Density-matrix bounds for NO and a second NO at infinite separation

A is nitric oxide (NO). The bond length is set to 1.14 Å. H_A is its Coulomb Hamiltonian in the natural orbitals of a ²B₁ CASSCF(7,6)/cc-pVDZ solution (C2v labels), with 4 inner orbitals (4 a₁) kept full. It is counted from the determinant with occupations |222100⟩, at −129.2514 hartree.
1 (b₁): π; O 2p 67%, N 2p 32%
2 (a₁): σ; O 2p 55%, N 2p 41%
3 (b₂): π; O 2p 63%, N 2p 36%
4 (b₁): π*; N 2p 68%, O 2p 31%
5 (b₂): π*; N 2p 62%, O 2p 35%
6 (a₁): σ*; N 2p 38%, O 2p 27%, N 2s 15%

B is a copy of A, with orbitals 7 to 12.

E is the lowest energy, in millihartree (mEh), of H = H_A + H_B with 14 electrons, in any spin and shared in any way between these fixed orbitals. This finite model is defined by its integrals in double precision, and its lower bounds say nothing about the continuum. Does a lower bound for the whole equal the sum of those for the parts?

Energy bounds are rounded outwards (lower ones down, upper ones up). The gaps and percentages that follow come from the printed numbers.

⟨H⟩ is linear in the one- and two-electron density matrices (the moments), so its minimum under conditions that every state obeys is a lower bound, here certified in interval arithmetic. The minimizing moments are called the optimum. With annihilators a, occupations n = a†a and their total N, ⟨Y†Y⟩ ≥ 0 for any linear combination Y of monomials aa (D), a†a† (Q) or a†a (G). For aaa (T1) or a†aa (T2), the three-electron terms cancel in ⟨Y†Y + YY†⟩ ≥ 0. T2′ is ⟨Y†Y + CC†⟩ ≥ 0, where C is of type a†aa and Y adds single annihilators to it.

With 7 electrons, A's lowest doublet has the leading weights |222100⟩ 0.944, |220120⟩ 0.020, |121210⟩ 0.015, |211111⟩ 0.0095. H conserves N_A, the number of electrons on A, so each part can be bounded alone at each charge, by DQG from below and full CI from above.
N_A | charges | spins of the trial states | E_A in | E_B in | sum in
5 | NO²⁺ + NO²⁻ | 1/2, 1/2 | [1413.6, 1429.9] | [958.5, 960.2] | [2372.1, 2390.1]
6 | NO⁺ + NO⁻ | 0, 0 | [219.4, 226.4] | [108.9, 112.1] | [328.3, 338.5]
7 | NO + NO | 1/2, 1/2 | [−122.851, −113.973] | [−122.851, −113.973] | [−245.702, −227.946]
8 | NO⁻ + NO⁺ | 0, 0 | [108.9, 112.1] | [219.4, 226.4] | [328.3, 338.5]
9 | NO²⁻ + NO²⁺ | 1/2, 1/2 | [958.5, 960.2] | [1413.6, 1429.9] | [2372.1, 2390.1]
By the same method, the other splits lie above 5611. So −245.702 ≤ E ≤ −227.946, and this model's lowest split is NO + NO. T1 and T2′ on each part raise the lower bound to −229.664. The trial energy of NO⁺ + NO⁻ is 566.446 mEh higher. This transfer energy is not the real species', since the orbitals were optimized for NO + NO, and favour those charges. The correlation energy, −E, is thus 227.946 mEh.

Now bound all 12 orbitals together, with spin-averaged moments and only ⟨X(N − 14)⟩ = 0 for X = 1 or a†a. The integer cuts are ⟨(N_A − j)(N_A − j − 1)⟩ ≥ 0 for whole j, which hold since no integer lies between j and j + 1. Gaps are to the numerically exact trial energy, −227.946. The last four columns are rounded, uncertified moments of each optimum.
conditions | E ≥ | gap over correlation energy | seconds | ⟨N_A⟩ | its variance | ⟨H_A⟩ | ⟨H_B⟩
DQ | −8967 | 3834% | 0.3 | 7.000 | −20.000 | −4483.0 | −4483.0
DQ, and variance ≥ 0 | −1557 | 583% | 0.4 | 7.000 | 0.000 | −778.4 | −778.4
DQG | −247.54 | 8.6% | 0.8 | 7.000 | 0.003 | −123.8 | −123.8
DQG+T1 | −238.86 | 4.8% | 2.2 | 7.000 | 0.001 | −119.4 | −119.4
DQG, plus T1 and T2′ on each part | −230.84 | 1.3% | 2.8 | 7.000 | 0.001 | −115.4 | −115.4
DQG+T1+T2′ | −229.663 | 0.75% | 10 | 7.000 | 0.000 | −114.8 | −114.8
DQG and integer cuts | −247.54 | 8.6% | 0.9 | 7.000 | 0.003 | −123.8 | −123.8
DQG+T1+T2′ and integer cuts | −229.663 | 0.75% | 9.4 | 7.000 | 0.000 | −114.8 | −114.8

DQ allows a negative variance, which G forbids with Y = N_A − 7.000. Variance ≥ 0 alone brings 85% of G's gain. DQG on the whole is 1.838 mEh (0.81% of the correlation energy) below DQG on the parts. Its occupations are 1.97, 1.97, 1.92, 1.00, 0.11, 0.03, 1.97, 1.97, 1.92, 1.00, 0.11, 0.03, against 1.98, 1.98, 1.93, 1.02, 0.07, 0.02, 1.98, 1.98, 1.93, 1.02, 0.07, 0.02 in Ψ, the product of the two trial states, each averaged over its spin. The line through A's lower bounds at 7 and 8 electrons passes under those at every other charge, shown or not, so H_A ≥ −122.851 + 231.751(N_A − 7). At ⟨N_A⟩ − 7 = 0.0000 that asks for −122.9, and the optimum's −123.8 breaks it.

The DQG optimum violates T1 within one part, for example on orbitals 3 [A: π] and 5 [A: π*]. For Y = a₅↓a₅↑a₃↑ (braces are anticommutators), {Y†, Y} = n₃↑n₅↑n₅↓ + (1−n₃↑)(1−n₅↑)(1−n₅↓) = 1 − n₃↑ − n₅↑ − n₅↓ + n₃↑n₅↑ + n₃↑n₅↓ + n₅↑n₅↓ has the mean 0.001 in Ψ, but −0.005 in that optimum. Adding this inequality gives E ≥ −247.42, closing 0.6% of the gap.

The DQG optimum violates T2 within one part, for example on orbitals 2 [A: σ], 3 [A: π], 5 [A: π*] and 6 [A: σ*]. Take Y₁ = a†₂↓a₆↑a₃↑ and Y₂ = a†₆↓a₆↑a₅↑.
rounded mean of | Ψ | DQG
{Y₁†, Y₁} = (1−n₂↓)n₃↑n₆↑ + n₂↓(1−n₃↑)(1−n₆↑) = n₂↓ − n₂↓n₃↑ − n₂↓n₆↑ + n₃↑n₆↑ | 0.0326 | 0.0371
{Y₂†, Y₂} = n₅↑n₆↑(1−n₆↓) + (1−n₅↑)(1−n₆↑)n₆↓ | 0.0055 | 0.0000
{Y₁†, Y₂} = [n₆↑ + (1−n₆↑)]a†₃↑a†₆↓a₅↑a₂↓ = a†₃↑a†₆↓a₅↑a₂↓ | −0.0119 | −0.0121
In the last column Y₂ has a mean square of about zero, which by Cauchy–Schwarz leaves no room for such a cross term. For Y = Y₁ + 2Y₂, ⟨Y†Y + YY†⟩ = 0.0371 + 4×0.0000 − 4×0.0121 = −0.0113, against 0.0070 in Ψ. Adding this 2×2 block gives E ≥ −246.78, closing 3.9% of the gap. Some tries that closed less are left out.